Is Seidl's plan optimal for four electrons with a softened Coulomb repulsion?

On a continuous line, the unit cells from x = 0 to 13 have constant densities ρ = A 0.1, B 0.15, C 0.15, D 0.2, E 0.2, F 0.25, G 0.3, H 0.3, J 0.35, K 0.4, L 0.45, M 0.55, P 0.6. Pairs at distance d repel with w = 1/√(d² + 9). V is the least mean repulsion of any plan, a joint distribution of the 4 positions with density ρ.

Bounds on V are rounded outwards (lower ones down, upper ones up), and percentages come from the printed numbers. Numbers after “at least” are rounded down, and those after “within” up, as is the constant κ.

With ∫xρ = 33.15 and ∫x²ρ ≈ 322.73, the mean d² of a pair is at most about (2/3)(322.73 − 1098.92/4) = 32.0, which would need a fixed centre of mass. As w is falling and convex in d², V ≥ 0.937.

The running totals of ρ are 0.1, 0.25, 0.4, 0.6, 0.8, 1.05, 1.35, 1.65, 2, 2.4, 2.85, 3.4, 4. Seidl's plan puts particles where they reach t, t + 1, t + 2 and t + 3, for t uniform in (0, 1), moving linearly through
t | positions | repulsion, at the unrounded positions
0 | 0, 5.8, 9, 11.27 | 0.998
0.05 | 0.5, 6, 9.13, 11.36 | 1.019
0.1 | 1, 6.17, 9.25, 11.45 | 1.039
0.25 | 2, 6.67, 9.63, 11.73 | 1.081
0.35 | 2.67, 7, 9.88, 11.91 | 1.111
0.4 | 3, 7.17, 10, 12 | 1.127
0.6 | 4, 7.83, 10.44, 12.33 | 1.177
0.65 | 4.25, 8, 10.56, 12.42 | 1.191
0.8 | 5, 8.43, 10.89, 12.67 | 1.229
0.85 | 5.2, 8.57, 11, 12.75 | 1.239
1 | 5.8, 9, 11.27, 13 | 1.271
Integrating over t gives V ≤ 1.147308. The plan would be optimal if w were convex in d, but w is concave below d ≈ 2.12. The tangent at d = 3.82 stays under w down to 0, and using it on that stretch makes w convex and gives V ≥ 1.131391. The two differ because neighbours come within 1.73.

A plan on cell centres becomes a continuous one, with the same distances, when all particles slide together across their cells. This one gives V ≤ 1.1523:
probability | cells | d | repulsion, rounded
0.05 | AFKM | 5, 9, 11, 4, 6, 2 | 0.17150 + 0.10541 + 0.08771 + 0.20000 + 0.14907 + 0.27735 = 0.99104
0.05 | AGKM | 6, 9, 11, 3, 5, 2 | 0.14907 + 0.10541 + 0.08771 + 0.23570 + 0.17150 + 0.27735 = 1.02674
0.15 | BGKM | 5, 8, 10, 3, 5, 2 | 0.17150 + 0.11704 + 0.09578 + 0.23570 + 0.17150 + 0.27735 = 1.06887
0.1 | CGKP | 4, 7, 10, 3, 6, 3 | 0.20000 + 0.13131 + 0.09578 + 0.23570 + 0.14907 + 0.23570 = 1.04756
0.05 | CHKP | 5, 7, 10, 2, 5, 3 | 0.17150 + 0.13131 + 0.09578 + 0.27735 + 0.17150 + 0.23570 = 1.08314
0.2 | DHLP | 4, 7, 9, 3, 5, 2 | 0.20000 + 0.13131 + 0.10541 + 0.23570 + 0.17150 + 0.27735 = 1.12127
0.05 | EHMM | 3, 7, 7, 4, 4, 0 | 0.23570 + 0.13131 + 0.13131 + 0.20000 + 0.20000 + 0.33333 = 1.23165
0.15 | EJLP | 4, 6, 8, 2, 4, 2 | 0.20000 + 0.14907 + 0.11704 + 0.27735 + 0.20000 + 0.27735 = 1.22081
0.1 | FJLP | 3, 5, 7, 2, 4, 2 | 0.23570 + 0.17150 + 0.13131 + 0.27735 + 0.20000 + 0.27735 = 1.29321
0.1 | FJMM | 3, 6, 6, 3, 3, 0 | 0.23570 + 0.14907 + 0.14907 + 0.23570 + 0.23570 + 0.33333 = 1.33857

For a lower bound, take any plan and round each coordinate up or down at random, independently and without bias, to a mesh of spacing h. That adds a variance of h²/6 on average, so if w″ ≤ κ the repulsion rises by at most κh²/6 for each pair, or κh² in all. Here w″ peaks at d² = 13.5, and κ = 0.0075 suffices. Whatever the plan, each cell's weight goes equally to its ends, giving node occupations m. So for any potential u on the nodes, the rounded plan costs at least the mesh bound, Σmu + min(repulsion − Σu), minimized over all their configurations. For h = 1, with an optimal u rounded:
x = 0, 1, 2, 3, 4, 5, 6, 7, 8, 9, 10, 11, 12, 13: m = 0.05, 0.125, 0.15, 0.175, 0.2, 0.225, 0.275, 0.3, 0.325, 0.375, 0.425, 0.5, 0.575, 0.3; u = 0, 0.0409, 0.0918, 0.1442, 0.2084, 0.2761, 0.3494, 0.379, 0.4143, 0.448, 0.4397, 0.4192, 0.3525, 0.2707
Rounded down, Σmu is 1.34072 and the minimum is −0.19419, with particles at 3, 7, 11 and 11.

Finer meshes, with upper bounds from sliding plans across cells of side h (the best of which stands for V in gap/V), give
h | nodes | mesh bound | κh², rounded up | V ≥ | V ≤ | gap/V | time
1 | 14 | 1.1465 | 0.0075 | 1.1390 | 1.1523 | 1.2% | 0.02 s
1/2 | 27 | 1.1464 | 0.0019 | 1.1445 | 1.1481 | 0.31% | 0.03 s
1/4 | 53 | 1.14665 | 0.00047 | 1.14618 | 1.14710 | 0.080% | 0.2 s
1/8 | 105 | 1.146698 | 0.000118 | 1.146580 | 1.146845 | 0.023% | 4 s

In the finest mesh plan, particles can coincide, and the centre of mass has variance 0.78, against 0.86 in Seidl's. A particle's mean distance to its nearest neighbour, by its cell, is (uncertified)
cell | A | B | C | D | E | F | G | H | J | K | L | M | P
Seidl's plan | 5.49 | 4.92 | 4.42 | 4.00 | 3.64 | 3.28 | 3.00 | 2.72 | 2.43 | 2.14 | 1.88 | 2.03 | 1.84
mesh plan | 5.49 | 4.92 | 4.42 | 4.00 | 3.66 | 3.27 | 3.02 | 2.98 | 2.20 | 2.27 | 2.04 | 1.51 | 2.06

The best of these bounds are 1.146580 ≤ V ≤ 1.146845, so Seidl's plan is too high by at least 0.040%. Changing the range in w = 1/√(d² + s), and taking the better of the mesh h = 1/8 and the bounds from Seidl's plan:
s | V ≥ | V ≤ | Seidl's plan | which is
1 | 1.5149 | 1.5150 | 1.5150 | optimal, as the tangent at d = 1.28 leaves w unchanged at all its distances
4 | 1.32622 | 1.32656 | 1.32656 | within 0.026%, but not proved optimal
25 | 0.875972 | 0.876053 | 0.879830 | too high by at least 0.43%
81 | 0.579037 | 0.579062 | 0.582089 | too high by at least 0.52%